A one-dimensional mixture of four Bose gases with contact repulsion

Spinless particles fill an infinite line, with ħ = 1, total density 1 and pair potentials λc δ(x − x′). We bound the ground-state energy per particle, E, at λ = 0.05, 0.1, 0.5 and 5.

Species | Density | Mass | c with A | c with B | c with C | c with D
A (boson) | 0.1 | 1 | 2 | 1 | 1 | 1
B (boson) | 0.3 | 1.25 | 1 | 6 | 1 | 3
C (boson) | 0.1 | 0.5 | 1 | 1 | 5 | 3
D (boson) | 0.5 | 4 | 1 | 3 | 3 | 3

Bounds on E and e(γ) are rounded outwards (lower ones down, upper ones up). Gaps come from the printed numbers.

A Lieb–Liniger gas of density n, inverse mass μ and coupling g has the energy density μn³e(γ)/2, with γ = g/(μn). Here e rises from γ at weak coupling to π²/3, and is enclosed from its integral equation, at the unrounded γ. The lowest state of any symmetry is bosonic, so this is a lower bound for any set of species that share μ and g. Split H into such pieces, where the μ's of those that hold a species add to at most its 1/mass, and the g's of those that hold a pair to at most its λc. The pieces' energies add to a lower bound.

λ | Piece | n | μ | g | γ | e(γ) ≥ | Energy
0.05 | ABCD | 1 | 0.1 | 0.05 | 0.500 | 0.3659 | 0.01830
0.05 | BD | 0.8 | 0.15 | 0.1 | 0.833 | 0.5547 | 0.02130
0.05 | A | 0.1 | 0.9 | 0.05 | 0.556 | 0.3995 | 0.00018
0.05 | B | 0.3 | 0.55 | 0.15 | 0.909 | 0.5938 | 0.00441
0.05 | C | 0.1 | 1.9 | 0.2 | 1.05 | 0.6646 | 0.00063
So E ≥ 0.0448. Unused coupling: CD 0.1.
0.1 | ABCD | 1 | 0.098 | 0.1 | 1.02 | 0.6490 | 0.03180
0.1 | BD | 0.8 | 0.152 | 0.2 | 1.64 | 0.9198 | 0.03579
0.1 | A | 0.1 | 0.902 | 0.1 | 1.11 | 0.6912 | 0.00031
0.1 | B | 0.3 | 0.55 | 0.3 | 1.82 | 0.9853 | 0.00732
0.1 | C | 0.1 | 1.902 | 0.4 | 2.10 | 1.085 | 0.00103
So E ≥ 0.0762. Unused coupling: CD 0.2.
0.5 | ABCD | 1 | 0.12 | 0.5 | 4.17 | 1.618 | 0.0971
0.5 | BD | 0.8 | 0.13 | 1 | 9.62 | 2.282 | 0.0759
0.5 | A | 0.1 | 0.88 | 0.5 | 5.68 | 1.874 | 0.0008
0.5 | B | 0.3 | 0.55 | 1.5 | 9.09 | 2.242 | 0.0166
0.5 | C | 0.1 | 1.88 | 2 | 10.6 | 2.353 | 0.0022
So E ≥ 0.192. Unused coupling: CD 1.
5 | ABCD | 1 | 0.25 | 3.6 | 14.4 | 2.548 | 0.3185
5 | ABC | 0.5 | 0.55 | 1.36 | 4.95 | 1.759 | 0.0605
5 | A | 0.1 | 0.2 | 5.04 | 252 | 3.238 | 0.0003
5 | C | 0.1 | 1.2 | 20.04 | 167 | 3.212 | 0.0019
So E ≥ 0.381. Unused coupling: AB 0.04, AC 0.04, AD 1.4, BB 25.04, BC 0.04, BD 11.4, CD 11.4, DD 11.4.

From above, a group of species shares one Lieb–Liniger wavefunction, with μ averaged over its particles and g over its pairs. Groups that overlap are independent, and add the mean field λc n n′ for each two of their species. Separate domains divide the line; n is then the density inside one, and its energy is weighted by its share.

λ | Group | Domain (share) | n | μ | g | γ | e(γ) ≤ | Energy
0.05 | A | 1 (1) | 0.1 | 1 | 0.1 | 1.00 | 0.6393 | 0.00032
0.05 | BD | 1 (1) | 0.8 | 0.45625 | 0.17109375 | 0.469 | 0.3467 | 0.04049
0.05 | C | 1 (1) | 0.1 | 2 | 0.25 | 1.25 | 0.7559 | 0.00076
Mean field adds 0.01350, so E ≤ 0.0551.
0.1 | A | 1 (0.51) | 10/51 | 1 | 0.2 | 1.02 | 0.6490 | 0.00125
0.1 | B | 1 (0.51) | 10/17 | 0.8 | 0.6 | 1.28 | 0.7670 | 0.03185
0.1 | C | 1 (0.51) | 10/51 | 2 | 0.5 | 1.28 | 0.7670 | 0.00295
0.1 | D | 2 (0.49) | 50/49 | 0.25 | 0.3 | 1.18 | 0.7225 | 0.04702
Mean field adds 0.01373, so E ≤ 0.0968.
0.5 | A | 1 (0.52) | 5/26 | 1 | 1 | 5.20 | 1.8013 | 0.00333
0.5 | B | 1 (0.52) | 15/26 | 0.8 | 3 | 6.50 | 1.9836 | 0.07923
0.5 | C | 1 (0.52) | 5/26 | 2 | 2.5 | 6.50 | 1.9836 | 0.00734
0.5 | D | 2 (0.48) | 25/24 | 0.25 | 1.5 | 5.76 | 1.8855 | 0.12787
Mean field adds 0.06731, so E ≤ 0.286.
5 | AC | 1 (0.25) | 0.8 | 1.5 | 11.25 | 9.38 | 2.265 | 0.2174
5 | B | 2 (0.35) | 6/7 | 0.8 | 30 | 43.8 | 3.010 | 0.2654
5 | D | 3 (0.4) | 1.25 | 0.25 | 15 | 48.0 | 3.033 | 0.2962
So E ≤ 0.779.

Method | λ = 0.05 | λ = 0.1 | λ = 0.5 | λ = 5
E ≥, pieces of one species (0.03 s per λ) | 0.0206 | 0.0332 | 0.068 | 0.088
E ≥, pieces of up to two species (0.1 s) | 0.0409 | 0.0692 | 0.170 | 0.263
E ≥, pieces of up to three species (0.2 s) | 0.0447 | 0.0760 | 0.190 | 0.333
E ≥, pieces of up to four species (0.2 s) | 0.0448 | 0.0762 | 0.192 | 0.381
E ≤, all independent | 0.0567 | 0.1053 | 0.429 | 3.689
E ≤, one group | 0.0574 | 0.1053 | 0.362 | 0.914
E ≤, all apart | 0.0732 | 0.1298 | 0.388 | 0.795
E ≤, best grouping | 0.0551 | 0.0968 | 0.286 | 0.779
best gap/upper bound | 19% | 21% | 33% | 51%